Stacking of close-packed layers, with J₁, J₂, J₄ and K

An infinite stack of close-packed layers has each layer in position A, B or C, unlike the one below. Let σᵢ = +1 if the step to layer i is A→B, B→C or C→A, and −1 otherwise. The energy is the sum over i of w = −J₁σᵢ₋₁σᵢ − J₂σᵢ₋₂σᵢ − J₄σᵢ₋₄σᵢ − Kσᵢ₋₅σᵢ₋₃σᵢ₋₂σᵢ. Bound the least energy per layer, E₀, over all sequences, for (J₁, J₂, J₄, K) = (−1, −2, −1, −2), (−3, −3, 1, −2) and (4, −2, 1, −3).

Call a layer h if its two neighbours have the same position, and c otherwise. Then σ changes sign exactly at the h layers, so the letters fix every term. A sequence is a walk v → v′ on 16 states, the last four symbols, and w(x) is the cost of appending x. For any function u, u(v′) − u(v) telescopes, so E₀ ≥ min [w + u(v′) − u(v)] over all steps. Any cycle's mean cost is an upper bound, and the best u reaches the minimum mean cycle.

For (−1, −2, −1, −2), no step is cheaper than appending h to cccc, so E₀ ≥ −1 − 2 − 1 − 2 = −6.

v | w(c) | w(h)
cccc | 6 | −6
ccch | −4 | 4
cchc | 4 | −4
cchh | −2 | 2
chcc | 0 | 0
chch | 2 | −2
chhc | 2 | −2
chhh | 0 | 0
hccc | 2 | −2
hcch | 0 | 0
hchc | 0 | 0
hchh | 2 | −2
hhcc | 4 | −4
hhch | −2 | 2
hhhc | 6 | −6
hhhh | −4 | 4

Write the state as abde, with c = +1 and h = −1. A linear program finds the best polynomial u of each degree.
Karp's algorithm finds the cycle (ccchchhhhch) = 33R, which gives E₀ ≤ −26/11. Gaps are relative to the full range of the energy per layer, from the minimum to the maximum mean cycle, 92/11.
Degree 1, 4 coefficients: u = −e/2 gives E₀ ≥ −5, a gap of 32%.
Degree 2, 10 coefficients: u = (−19a − 32b − 36d − 27e − 44ab − 37ad − 57bd − 9be − 48de)/46 gives E₀ ≥ −62/23, a gap of 4.0%.
Degree 3, 14 coefficients: u = (10ade − 10a − 11b − 12d − 12e − 21ab − 15ad − ae − 23bd − 8be − 22de − 11abe)/22 gives E₀ ≥ −26/11. Then no excess Δ = w + u(v′) − u(v) + 26/11 is negative:

v | u | Δ(c) | Δ(h)
cccc | −68/11 | 92/11 | 4/11
ccch | −24/11 | 0 | 108/11
cchc | −6/11 | 82/11 | 0
cchh | 14/11 | 12/11 | 38/11
chcc | 6/11 | 0 | 40/11
chch | 12/11 | 68/11 | 0
chhc | 2 | 16/11 | 18/11
chhh | 4/11 | 18/11 | 0
hccc | −20/11 | 0 | 0
hcch | 20/11 | 0 | 20/11
hchc | 32/11 | 0 | 6/11
hchh | 8/11 | 62/11 | 0
hhcc | −10/11 | 60/11 | 12/11
hhch | 36/11 | 0 | 20/11
hhhc | −4/11 | 86/11 | 0
hhhh | −2 | 0 | 70/11

Δ vanishes along hhch → hchc → chcc → hccc → ccch → cchc → chch → hchh → chhh → hhhh → hhhc → hhch, which repeats (ccchchhhhch), the polytype 33R with layers ABCABACACACBCABCBABABACABCACBCBCB, so E₀ = (J₁ + J₂ + 5J₄ + 9K)/11 = −26/11. No other cycle ties. A cheapest fault, …(ccchchhhhch) cccchchhhhch (ccchchhhhch)…, pays 4/11 on cccc → ccch. Now vary J₂ alone. As E₀ is concave, certificates at the crossings and limits (not shown) prove the whole table.

a ground state | E₀ | range
(ch) = 4H | 3 + J₂ | J₂ ≤ −13/2
(chchhh) = 6H | (J₂ − 4)/3 | −13/2 ≤ J₂ ≤ −7/2
(ccchchhhhch) = 33R | (J₂ − 24)/11 | −7/2 ≤ J₂ ≤ −5/3
(cccchchhhhch) = 36R | −7/3 | −5/3 ≤ J₂ ≤ −1/3
(chhhh) = 15R | (−12 − J₂)/5 | −1/3 ≤ J₂ ≤ 11/2
(h) = 2H | 2 − J₂ | J₂ ≥ 11/2

For (−3, −3, 1, −2), no step is cheaper than appending h to cchc, so E₀ ≥ −3 − 3 − 1 − 2 = −9.

v | w(c) | w(h)
cccc | 7 | −7
ccch | −1 | 1
cchc | 9 | −9
cchh | −3 | 3
chcc | 5 | −5
chch | 1 | −1
chhc | 3 | −3
chhh | 3 | −3
hccc | 3 | −3
hcch | 3 | −3
hchc | 5 | −5
hchh | 1 | −1
hhcc | 9 | −9
hhch | −3 | 3
hhhc | 7 | −7
hhhh | −1 | 1

Karp's algorithm finds the cycle (cchh) = 12R, which gives E₀ ≤ −3. Gaps are relative to the full range, 10.
Degree 1, 4 coefficients: u = −3e/2 gives E₀ ≥ −6, a gap of 30%.
Degree 2, 10 coefficients: u = (ad + be − a − 2b − 4d − 5e − 2ab − 3bd − 4de)/2 gives E₀ ≥ −3. Then no excess Δ = w + u(v′) − u(v) + 3 is negative:

v | u | Δ(c) | Δ(h)
cccc | −19/2 | 10 | 4
ccch | −3/2 | 4 | 6
cchc | 1/2 | 8 | 0
cchh | 1/2 | 0 | 8
chcc | −7/2 | 4 | 2
chch | 13/2 | 2 | 0
chhc | 1/2 | 0 | 4
chhh | 5/2 | 4 | 0
hccc | −15/2 | 4 | 6
hcch | 1/2 | 6 | 0
hchc | 9/2 | 0 | 0
hchh | 9/2 | 0 | 0
hhcc | −11/2 | 10 | 0
hhch | 9/2 | 0 | 6
hhhc | 1/2 | 4 | 0
hhhh | 5/2 | 0 | 4

Δ vanishes along cchh → chhc → hhcc → hcch → cchh, which repeats (cchh), the polytype 12R with layers ABCACABCBCAB, so E₀ = K − J₄ = −3. The only other such cycle, (chchhhh) = 14H, shares no state with it, so there is no residual entropy. Now vary J₂ alone.

a ground state | E₀ | range
(ch) = 4H | 1 + J₂ | J₂ ≤ −25/6
(chchhhh) = 14H | (J₂ − 18)/7 | −25/6 ≤ J₂ ≤ −3
(cchh) = 12R | −3 | −3 ≤ J₂ ≤ 1
(h) = 2H | −2 − J₂ | J₂ ≥ 1

For (4, −2, 1, −3), no step is cheaper than appending c to cchh, so E₀ ≥ −4 − 2 − 1 − 3 = −10.

v | w(c) | w(h)
cccc | 0 | 0
ccch | −8 | 8
cchc | 2 | −2
cchh | −10 | 10
chcc | −4 | 4
chch | −4 | 4
chhc | −6 | 6
chhh | −2 | 2
hccc | −6 | 6
hcch | −2 | 2
hchc | −4 | 4
hchh | −4 | 4
hhcc | 2 | −2
hhch | −10 | 10
hhhc | 0 | 0
hhhh | −8 | 8

Karp's algorithm finds the cycle (cchh) = 12R, which gives E₀ ≤ −4. Gaps are relative to the full range, 12.
Degree 1, 4 coefficients: u = 2e gives E₀ ≥ −6, a gap of 17%.
Degree 2, 10 coefficients: u = (4a + 7b + 13d + 16e − 2ab + 2ad − 5bd + 3be − 8de)/5 gives E₀ ≥ −22/5, a gap of 3.3%.
Degree 3, 14 coefficients: u = (2a + 2b + 4d + 6e − ab − ae − bd − 3de + 2abe)/2 gives E₀ ≥ −4. Then no excess Δ = w + u(v′) − u(v) + 4 is negative:

v | u | Δ(c) | Δ(h)
cccc | 5 | 4 | 0
ccch | 1 | 0 | 6
cchc | 5 | 4 | 0
cchh | −5 | 0 | 14
chcc | 3 | 0 | 6
chch | 3 | 0 | 0
chhc | 1 | 0 | 6
chhh | −5 | 8 | 0
hccc | 3 | 0 | 8
hcch | 1 | 6 | 0
hchc | 3 | 0 | 8
hchh | −5 | 6 | 8
hhcc | 3 | 6 | 0
hhch | −3 | 0 | 12
hhhc | 1 | 6 | 0
hhhh | −11 | 8 | 12

Δ vanishes along cchh → chhc → hhcc → hcch → cchh, which repeats (cchh), the polytype 12R with layers ABCACABCBCAB, so E₀ = K − J₄ = −4. The only other such cycle, (cccchch) = 7H, shares no state with it, so there is no residual entropy. Now vary J₄ alone.

a ground state | E₀ | range
(ccch) = 8H | J₄ − 2 | J₄ ≤ −9/2
(cccch) = 10H | (3J₄ − 19)/5 | −9/2 ≤ J₄ ≤ −3/4
(cccchch) = 7H | (J₄ − 29)/7 | −3/4 ≤ J₄ ≤ 1
(cchh) = 12R | −3 − J₄ | J₄ ≥ 1